13 particles with the Coulomb repulsion 1/r in a periodic 3D cell

13 identical classical particles lie in a periodic cell of volume 13, which is a 2 : 2 : 1 box. They and their images interact by v(r) = 1/r, in a uniform neutralizing background. Enclose e₀, the least value of the energy per particle e.

Bounds, including those on the frustration, are rounded outwards (lower ones down, upper ones up). Gaps come from the printed bounds.

The edges are 2.962, 2.962, 1.481, and the wave exp(2πik·x) with indices (n₁ n₂ n₃) has k² = q/8.776, where q = n₁² + n₂² + 4n₃². Take Ewald's split v = s + w with s = erfc(√π r)/r, and let a hat denote the Fourier transform. Then e = b + ½ Σ s(r) + ½ Σ m ŵ(k). The first sum is over a particle's partners and images, averaged over particles, and the second over k ≠ 0, with m = |Σ exp(2πik·x)|²/169. The constant is b = [−ŝ(0) − w(0)]/2 = −1.5. Both sums are nonnegative, and a particle's own images give 0.000138, so e₀ ≥ −1.4999.

A Bravais lattice fits if its reciprocal basis has integer indices with determinant ±13. The best found are:
basis | q | first three r (partners) | ½ Σ s | ½ Σ m ŵ | e, at most
(2 −1 −1) (1 2 −1) (2 2 1) | 9, 9, 12 | 0.919 (2), 1.162 (6), 1.232 (4) | 0.036003 | 0.037858 | −1.42613
(0 2 −1) (2 1 1) (3 −2 0) | 8, 9, 13 | 0.94 (2), 1.069 (2), 1.145 (2) | 0.0357 | 0.0401 | −1.4242
(0 2 −1) (1 2 1) (3 −1 0) | 8, 9, 10 | 0.967 (2), 0.993 (2), 1.075 (2) | 0.03785 | 0.04276 | −1.4193
(1 −1 −1) (3 1 0) (0 3 −1) | 6, 10, 13 | 0.853 (2), 1 (2), 1.145 (2) | 0.0562 | 0.0684 | −1.3754
The best of 304 numerical descents is lower by 0.00045. A particle's nearest partners average 2.15 at 0.94–0.99, 0.62 at 1.01, 0.31 at 1.03, 1.85 at 1.07–1.09, 1.38 at 1.12–1.14 and 0.62 at 1.16, and its verified energy gives e₀ ≤ −1.42658.

Following Delsarte and Yudin, move a function g(x) = Σ g_k cos(2πk·x)/13 from the first sum to the second. Both stay nonnegative if g lies below s summed over images and g_k ≥ −ŵ(k), and the bound rises by [g₀ − g(0)]/2. Linear programs find g, and Taylor bounds on boxes prove the inequality. Gaps are relative to the 0.0734 between b and the upper bound. Unused waves have g_k = 0, so their ½ Σ m ŵ is dropped, which is listed for the best trial on the same scale. The relaxed (dual) optimum can give an unused wave an impossible m ≤ −0.002, and the first with k² < 5.5 is named.
q up to | waves | lower bound | gap | dropped | violated | seconds
2 | 8 | −1.4935 | 91% | 53% | m(0 0 1) = −0.85 | 0.2
6 | 38 | −1.4744 | 65% | 50% | m(2 0 1) = −0.067 | 0.4
10 | 78 | −1.4536 | 37% | 10% | m(3 2 1) = −0.14 | 0.4
21 | 224 | −1.4394 | 17% | under 0.1% | m(4 2 1) = −0.29 | 0.7
32 | 376 | −1.4380 | 16% | under 0.1% | m(0 0 3) = −0.023 | 1.3
42 | 598 | −1.43779 | 15% | under 0.1% | m(6 3 0) = −0.058 | 2.2
So −1.43779 ≤ e₀ ≤ −1.42658.

Some waves of the best certificate, with m averaged over those related by symmetry (uncertified; 0 means zero within the solvers' tolerance):
indices | number | q | k | ŵ | ŵ + g_k | m, relaxed | m, trial
(1 0 0) | 4 | 1 | 0.338 | 1.95 | 1.96 | 0 | 7×10⁻⁶
(1 1 0) | 4 | 2 | 0.477 | 0.683 | 0.676 | 0 | 9×10⁻⁵
(0 0 1) | 2 | 4 | 0.675 | 0.167 | 0.138 | 0 | 0.0014
(2 0 0) | 4 | 4 | 0.675 | 0.167 | 0.148 | 0 | 5×10⁻⁶
(1 0 1) | 8 | 5 | 0.755 | 0.0933 | 0.0648 | 0 | 0.0012
(2 1 0) | 8 | 5 | 0.755 | 0.0933 | 0.0729 | 0 | 0.0022
(1 1 1) | 8 | 6 | 0.827 | 0.0544 | 0.0299 | 0 | 0.0027
(2 0 1) | 8 | 8 | 0.955 | 0.0199 | 0.0027 | 0 | 0.038
(2 2 0) | 4 | 8 | 0.955 | 0.0199 | 0.0062 | 0 | 0.012
(2 1 1) | 16 | 9 | 1.013 | 0.0124 | 0 | 0.18 | 0.19
(3 0 0) | 4 | 9 | 1.013 | 0.0124 | 0 | 0.11 | 0.21
(3 1 0) | 8 | 10 | 1.067 | 0.00779 | 0 | 0.088 | 0.069
(2 2 1) | 8 | 12 | 1.169 | 0.00317 | 0 | 0.62 | 0.41
(3 0 1) | 8 | 13 | 1.217 | 0.00205 | 0 | 0.094 | 0.0092
(3 2 0) | 8 | 13 | 1.217 | 0.00205 | 0 | 0.044 | 0.040
(3 1 1) | 16 | 14 | 1.263 | 0.00133 | 0.00016 | 0 | 0.060
(4 2 1) | 16 | 24 | 1.654 | 2.16×10⁻⁵ | 0.0011 | 0 | 0.081
Over all waves, and from unrounded values, the trial's ½ Σ (ŵ + g_k) m is 39% of the gap, with 6% from (4 2 1), and its pairs' s − g is the rest.

The infinite bcc crystal has e = −1.44423. This cell provably frustrates it, by between 0.0064 and 0.018 per particle.